A waveguide of width 5 with three bulges

x | 0 | 6 | 8 | 11 | 13 | 19 | 23 | 27 | 33 | 34 | 36
ceiling | 5 | 6 | 9 | 6 | 3 | 6 | 6 | 5 | 6 | 8 | 5
floor | 0 | 0 | 0 | 0 | 0 | 0 | 0 | 0 | 0 | 0 | 0

Two hard walls run straight between these heights, and level beyond them. Bound the eigenvalues λₙ of −∇² below the continuum.

Bounds are rounded outwards (lower ones down, upper ones up), and all levels with the potential V are rounded down. Gaps and percentages come from the printed numbers.

The continuum's edge is π²/25 = 0.3947842. A cross-section of width w costs at least V = π²/w², so the lowest level of −f″ + Vf is a lower bound. Trial states f(x) times the local transverse ground state instead see W = V + (π²(a² + ab + b²)/3 + (a − b)²/4)/w², where a and b are the floor's and ceiling's slopes. So every level of −f″ + Wf is an upper bound (Born–Huang).

x | w | a, b | Ww²
0 to 6 | 5 to 6 | 0, 1/6 | 109π²/108 + 1/144 = 9.968
6 to 8 | 6 to 9 | 0, 3/2 | 7π²/4 + 9/16 = 17.83
8 to 11 | 9 to 6 | 0, −1 | 4π²/3 + 1/4 = 13.41
11 to 13 | 6 to 3 | 0, −3/2 | 7π²/4 + 9/16 = 17.83
13 to 19 | 3 to 6 | 0, 1/2 | 13π²/12 + 1/16 = 10.75
19 to 23 | 6 | 0, 0 | π² = 9.870
23 to 27 | 6 to 5 | 0, −1/4 | 49π²/48 + 1/64 = 10.09
27 to 33 | 5 to 6 | 0, 1/6 | 109π²/108 + 1/144 = 9.968
33 to 34 | 6 to 8 | 0, 2 | 7π²/3 + 1 = 24.03
34 to 36 | 8 to 5 | 0, −3/2 | 7π²/4 + 9/16 = 17.83

At the energy edge − κ², the solution that decays on the left starts with f′/f = κ. By Sturm, a level lies lower exactly if f has a node or ends with f′/f < −κ. In unit steps, integrate with each step's least V at κ = 0.4, and with its largest W at κ = 0.21. The integration carries unrounded values.

to x | w there | least V | f′/f | largest W | f′/f
1 | 31/6 | 0.370 | 0.383 | 0.399 | 0.213
2 | 16/3 | 0.347 | 0.359 | 0.373 | 0.195
3 | 11/2 | 0.326 | 0.332 | 0.350 | 0.163
4 | 17/3 | 0.307 | 0.304 | 0.330 | 0.121
5 | 35/6 | 0.290 | 0.276 | 0.310 | 0.072
6 | 6 | 0.274 | 0.247 | 0.293 | 0.012
7 | 15/2 | 0.175 | 0.149 | 0.495 | 0.148
8 | 9 | 0.122 | 0.028 | 0.317 | 0.099
9 | 8 | 0.122 | −0.087 | 0.210 | −0.044
10 | 7 | 0.154 | −0.187 | 0.274 | −0.129
11 | 6 | 0.201 | −0.272 | 0.372 | −0.123
12 | 9/2 | 0.274 | −0.319 | 0.881 | 0.368
13 | 3 | 0.487 | −0.121 | 1.982 | 1.172
14 | 7/2 | 0.806 | 0.402 | 1.195 | 0.955
15 | 4 | 0.617 | 0.547 | 0.878 | 0.774
16 | 9/2 | 0.487 | 0.518 | 0.672 | 0.626
17 | 5 | 0.395 | 0.449 | 0.531 | 0.501
18 | 11/2 | 0.326 | 0.375 | 0.430 | 0.389
19 | 6 | 0.274 | 0.302 | 0.356 | 0.283
20 | 6 | 0.274 | 0.263 | 0.274 | 0.159
21 | 6 | 0.274 | 0.239 | 0.274 | 0.069
22 | 6 | 0.274 | 0.225 | 0.274 | −0.009
23 | 6 | 0.274 | 0.216 | 0.274 | −0.088
24 | 23/4 | 0.274 | 0.210 | 0.305 | −0.148
25 | 11/2 | 0.299 | 0.226 | 0.334 | −0.194
26 | 21/4 | 0.326 | 0.258 | 0.366 | −0.221
27 | 5 | 0.358 | 0.302 | 0.404 | −0.216
28 | 31/6 | 0.370 | 0.334 | 0.399 | −0.214
29 | 16/3 | 0.347 | 0.335 | 0.373 | −0.243
30 | 11/2 | 0.326 | 0.320 | 0.350 | −0.321
31 | 17/3 | 0.307 | 0.298 | 0.330 | −0.507
32 | 35/6 | 0.290 | 0.272 | 0.310 | −1.127
33 | 6 | 0.274 | 0.245 | 0.293 | node
34 | 8 | 0.154 | 0.130 | 0.667 | –
35 | 13/2 | 0.154 | 0.041 | 0.422 | –
36 | 5 | 0.234 | 0.039 | 0.713 | –

The first ends above −0.4 with no node, so no level is below 0.2347. The second has a node, so λ₁ ≤ 0.3507. These and finer steps give these levels, where with V only the first is a bound:

step | levels with V | with W
1 | 0.2432, 0.2945, 0.3303, 0.393834 | 0.3487, 0.3742
1/4 | 0.2616, 0.3104, 0.3389 | 0.3405, 0.3504
1/32 | 0.2676, 0.3153, 0.3419 | 0.3382, 0.3432

Cutting off a lead 1.5 widths down with a Robin wall of coefficient κ leaves a tail that costs at least its threshold minus κ². So λₙ is at least the smaller of that and the cut region's n-th level, which finite elements bound by Lehmann–Goerisch. The same functions, with tails that decay at the rate κ, give upper bounds. Binding is the edge minus the upper bound.

n | κ | lower | upper | binding/edge | gap/binding
1 | 0.3005 | 0.304456 | 0.304462 | 22.9% | 0.0066%
2 | 0.2543 | 0.330072 | 0.330077 | 16.4% | 0.0077%
3 | 0.1945 | 0.356937 | 0.356942 | 9.59% | 0.013%

Neumann cuts at x = 0 and 36 leave level 4 at or above 0.4257, so exactly three levels lie below the edge. Of the binding energies of the first three, in steps of 1/32, V gives 141%, 123% and 140%, and W gives 63%, 80% and nothing.